Barta bounds for the 5dσ level of PH¹⁵⁺ at R = 2

An electron in ℝ³ has H = −½Δ − 15/r_A − 1/r_B in atomic units, with A and B fixed 2 apart. With ξ = (r_A+r_B)/2 and η = (r_B−r_A)/2, 5dσ is f(ξ)g(η), where f has 2 nodes and g has 2 nodes. We enclose its energy E without any integral.

Bounds are rounded outwards (lower ones down, upper ones up). Gaps come from the printed bounds.

For E = −(1/2)p², 2r_Ar_B(H−E) acts on fg as the sum of
X = −(ξ²−1)∂² − 2ξ∂ + p²(ξ²−1) − 32ξ and Y = −(1−η²)∂² + 2η∂ + p²(1−η²) − 28η.
X's third eigenvalue α and Y's third β grow with p and cancel at 5dσ, so α + β ≥ 0 at some p proves E ≥ −(1/2)p². Barta's inequality, applied between the nodes, keeps them within the ranges of Xf/f and Yg/g for trial functions with the right numbers of nodes. These ratios have poles unless Xf and Yg vanish at the nodes.

From below, take p = 3.14, t = (ξ−1)/(ξ+1) in [0,1), and f = (ξ+1)^(4.096) e^(−3.14ξ)h(t). Then Xf/f has the term (6.28×5.096 − 32)ξ ≥ 0.00288, and the rest is −29.8189 − 16.7772t − [t(1−t)²h″ + (1 − 6.368t − 7.192t²)h′]/h. Put h = (t−0.0699)(t−0.2875)exp(∫v dt) with v ≈ 0.3016 − 0.0505t, which makes Xf vanish at 0.0699 and 0.2875. That makes the rest
−12.3361 − 0.1265t + 0.3843t² − 0.2652t³ + 0.0356t⁴ − 0.0026t⁵,
whose turning and end values are −12.3361 at t = 0, −12.3481 at 0.21, −12.3098 at 0.94 and −12.3104 at 1. Adding the ξ term's 0.00288, α ≥ −12.346.
Put g = (η−0.593)(η−0.929)exp(∫v dη) with v = ℓ + (η−0.593)(η−0.929)(0.234), where ℓ ≈ 4.0390 − 0.2499η has the least degree that makes Yg vanish at 0.593 and 0.929. Then Yg/g = 9.8596 − 28η − 9.8596η² − (1−η²)(16.7654 − 4.5837η + 2.3178η² − 0.2836η³ + 0.0548η⁴) + 2η(4.1679 − 0.6060η + 0.234η²) − (−19.3994 − 14.4594η + 1.7118η² − 0.936η³), the last bracket coming from differentiating the factor (η−0.593)(η−0.929). That is
12.4937 − 0.6212η + 1.6641η² − 2.8961η³ + 2.2631η⁴ − 0.2836η⁵ + 0.0548η⁶,
whose turning and end values are 20.2765 at η = −1, 12.3676 at 0.57 and 12.6748 at 1. So β ≥ 12.367, α + β ≥ 0.021, and E ≥ −(1/2)(3.14)² ≥ −4.930. Here and below, coefficients are shown rounded, but each step and value uses the exact ones.

From above, take p = 3.05, and f = (ξ+1)^(4.24) e^(−3.05ξ)h(t). Then Xf/f has the term (6.1×5.24 − 32)ξ ≤ −0.036, and the rest is −30.104 − 17.978t − [t(1−t)²h″ + (1 − 5.72t − 7.48t²)h′]/h. Put h = (t−0.076)(t−0.301)exp(∫v dt) with v ≈ 0.458 − 0.481t, which makes Xf vanish at 0.076 and 0.301. That makes the rest
−14.082 + 2.965t − 4.745t² − 2.516t³ + 0.904t⁴ − 0.231t⁵,
whose turning and end values are −14.082 at t = 0, −13.672 at 0.26 and −17.706 at 1. Adding the ξ term's −0.036, α ≤ −13.70.
Put g = (η−0.59)(η−0.93)exp(∫v dη) with v = ℓ + (η−0.59)(η−0.93)(1.6), where ℓ ≈ 3.679 + 0.284η has the least degree that makes Yg vanish at 0.59 and 0.93. Then Yg/g = 9.303 − 28η − 9.303η² − (1−η²)(18.617 − 16.381η + 19.198η² − 6.875η³ + 2.56η⁴) + 2η(4.557 − 2.148η + 1.6η²) − (−21.602 − 9.178η + 3.730η² − 6.4η³)
= 12.288 + 6.672η − 17.911η² + 0.094η³ + 16.638η⁴ − 6.875η⁵ + 2.56η⁶,
whose turning and end values are 13.683 at η = −1, 4.247 at −0.69, 12.931 at 0.20, 11.337 at 0.73 and 13.466 at 1. So β ≤ 13.69, α + β ≤ −0.01, and E ≤ −(1/2)(3.05)² ≤ −4.65.

At p = 3.14, α's floor −12.346 becomes −16.47 with the node 0.0699 at 0.0599, −77.42 with the node 0.0699 at 0.0799, −52.90 with the node 0.2875 at 0.2775 and −14.26 with the node 0.2875 at 0.2975. At p = 3.14, β's floor 12.367 becomes 5.64 with the node 0.593 at 0.543, −38.95 with the node 0.593 at 0.643, −251.28 with the node 0.929 at 0.879, −1650.75 with the node 0.929 at 0.979 and 12.08 without the coefficient 0.234. Without (ξ+1)^(4.096), Xf/f would fall like −25.72ξ and give no bound.

Tuning p, the nodes and the polynomials in the two exponents, of the listed degrees in t and η, gives these bounds on E. It starts from a fit to the finite-difference results below. The slack is how far the floors lie under α and β at the true p.
degrees | lower | upper | gap/(−E) | slack under α, β | time
2, 2 | −4.94 | −4.36 | 12% | 0.005, 0.2 | 0.1 s
2, 3 | −4.92 | −4.76 | 3.3% | 0.005, 0.06 | 0.1 s
3, 4 | −4.906 | −4.864 | 0.86% | 4×10⁻⁵, 0.02 | 0.2 s
3, 5 | −4.904 | −4.889 | 0.31% | 4×10⁻⁵, 0.008 | 0.1 s
4, 6 | −4.9033 | −4.8983 | 0.10% | 7×10⁻⁶, 0.004 | 0.2 s
5, 8 | −4.90286 | −4.90197 | 0.018% | <10⁻⁶, 0.001 | 0.3 s
6, 10 | −4.90277 | −4.90256 | 0.0043% | <10⁻⁶, 0.0004 | 0.3 s

Finite differences, uncertified, give E ≈ −4.90271 and α = −β ≈ −12.49, with f vanishing at t ≈ 0.070 and 0.289 and g vanishing at η ≈ 0.593 and 0.929.